Frustrating spins 3/2 and 7/2 on a 6-site fragment of the face-centred cubic lattice

Sites 1, 4 have spin s = 7/2; sites 2, 3, 5, 6 have spin s = 3/2. H = Σ J Sᵢ·Sⱼ over 7 bonds:
J = 2 on 1–3, 1–5, 2–4, 4–5
J = 1 on 5–6
J = x on 2–5, 3–5
As x rises from 0, bound the first point x* at which the ground state's total spin changes.

Bounds are rounded outwards (lower ones down, upper ones up), and the intercepts and slopes of the states' lines are rounded up. Percentages come from the printed bounds.

Write H = A + xB. For x ≤ 0, Lieb–Mattis applies to the sublattices {1,4,6} and {2,3,5}, of spins 2×7/2 + 3/2 = 17/2 and 3×3/2 = 9/2, so S = 4. Let E be the lowest energy with S = 4, and F that of the other 13 sectors. Certified diagonalization (<0.1 s) gives, at x = 0:
S | multiplets | energy ≥ | slope ⟨B⟩ ≤
0 | 44 | −43.869 | 3.889
1 | 124 | −47.819 | 4.200
2 | 185 | −48.916 | 4.188
3 | 221 | −50.345 | 4.183
4 | 231 | −52.002 | 4.186
5 | 219 | −47.242 | 3.877
6 | 190 | −41.519 | 3.308
7 | 150 | −34.612 | 2.733
The 6 sectors left out have energy ≥ −26.607.

Split B into solvable pieces, with S(…) summing spins:
  S₅·S(2,3) ≥ −(3/2)×(3 + 1) = −6
So B ≥ −6. By Weyl, F ≥ −50.345 − 6x while E's state at x = 0 gives E ≤ −52.001 + 4.186x, so x* ≥ 1.656/10.186 ≥ 0.162.

E and F are concave, so they lie above their chords and below their states' lines ⟨A⟩ + x⟨B⟩. The spin holds while one of E's lines is under F's chords, and has changed once one of F's lines is under E's chords. A coarse scan first finds the spin changed at x = 5, so start there.
x = 5: E ≥ −43.141 with line −25.841 − 3.459x, and F ≥ −43.565 (S = 6) with line −27.165 − 3.279x.
  −52.001 + 4.186x minus F's chord is −1.656 at 0 and 12.494 at 5, so x* ≥ 5×1.656/14.15 ≥ 0.58.
  −27.165 − 3.279x minus E's chord is 24.837 at 0 and −0.419 at 5, so x* ≤ 5×24.837/25.256 ≤ 4.92.
x = 3: E ≥ −40.85 with line −47.637 + 2.263x, and F ≥ −40.065 (S = 5) with line −40.922 + 0.286x.
  −52.001 + 4.186x minus F's chord is −1.656 at 0 and 0.622 at 3, so x* ≥ 3×1.656/2.278 ≥ 2.18.
  −27.165 − 3.279x minus E's chord is 3.848 at 3 and −0.419 at 5, so x* ≤ 3 + 2×3.848/4.267 ≤ 4.81.
x = 2.5: E ≥ −42.259 with line −50.353 + 3.239x, and F ≥ −40.65 (S = 3) with line −48.555 + 3.163x.
  [0, 2.5] is safe: at worst, where two of E's lines meet at 1.648/0.947, −44.716 < −43.597.
  [2.5, 3] is safe: at worst, at 3, −40.848 < −40.065.
  −47.637 + 2.263x minus F's chord is −0.783 at 3 and 7.243 at 5, so x* ≥ 3 + 2×0.783/8.026 ≥ 3.19.
x = 4: E ≥ −40.467 with line −34.275 − 1.547x, and F ≥ −40.701 (S = 6) with line −30.947 − 2.438x.
  −47.637 + 2.263x minus F's chord is −0.783 at 3 and 2.116 at 4, so x* ≥ 3 + 1×0.783/2.899 ≥ 3.27.
  −30.947 − 2.438x minus E's chord is 2.589 at 3 and −0.232 at 4, so x* ≤ 3 + 1×2.589/2.821 ≤ 3.92.
x = 3.5: E ≥ −40.1548 with line −41.528 + 0.3924x, and F ≥ −40.0858 (S = 5) with line −38.6659 − 0.4056x.
  [3, 3.5] is safe: at worst, at 3.5, −40.154 < −40.086.
  −41.528 + 0.3924x minus F's chord is −0.0688 at 3.5 and 0.7426 at 4, so x* ≥ 3.5 + 0.5×0.0688/0.8114 ≥ 3.54.
  −30.947 − 2.438x minus E's chord is 0.6748 at 3.5 and −0.232 at 4, so x* ≤ 3.5 + 0.5×0.6748/0.9068 ≤ 3.88.
x = 3.7: E ≥ −40.161 with line −38.5068 − 0.447x, and F ≥ −40.2029 (S = 5) with line −37.3212 − 0.7788x.
  −41.528 + 0.3924x minus F's chord is −0.0688 at 3.5 and 0.12678 at 3.7, so x* ≥ 3.5 + 0.2×0.0688/0.19558 ≥ 3.570.
  −37.3212 − 0.7788x minus E's chord is 0.1078 at 3.5 and −0.04176 at 3.7, so x* ≤ 3.5 + 0.2×0.1078/0.14956 ≤ 3.645.
x = 3.6: E ≥ −40.1369 with line −40.0202 − 0.0323x, and F ≥ −40.135 (S = 5) with line −38.0396 − 0.582x.
  [3.5, 3.6] is safe: at worst, at 3.6, −40.136 < −40.135.
  −40.0202 − 0.0323x minus F's chord is −0.00148 at 3.6 and 0.06319 at 3.7, so x* ≥ 3.6 + 0.1×0.00148/0.06467 ≥ 3.6022.
  −38.0396 − 0.582x minus E's chord is 0.0021 at 3.6 and −0.032 at 3.7, so x* ≤ 3.6 + 0.1×0.0021/0.0341 ≤ 3.6062.

So 3.6022 ≤ x* ≤ 3.6062. The width is 0.11% of the lower end, and Weyl's bound reached 4.5% of that end. Classical spins start to cant near 2.33. Further diagonalization finds a ground state with S = 5 at x = 3.62; S = 6 at x = 5; S = 5 at x = 10.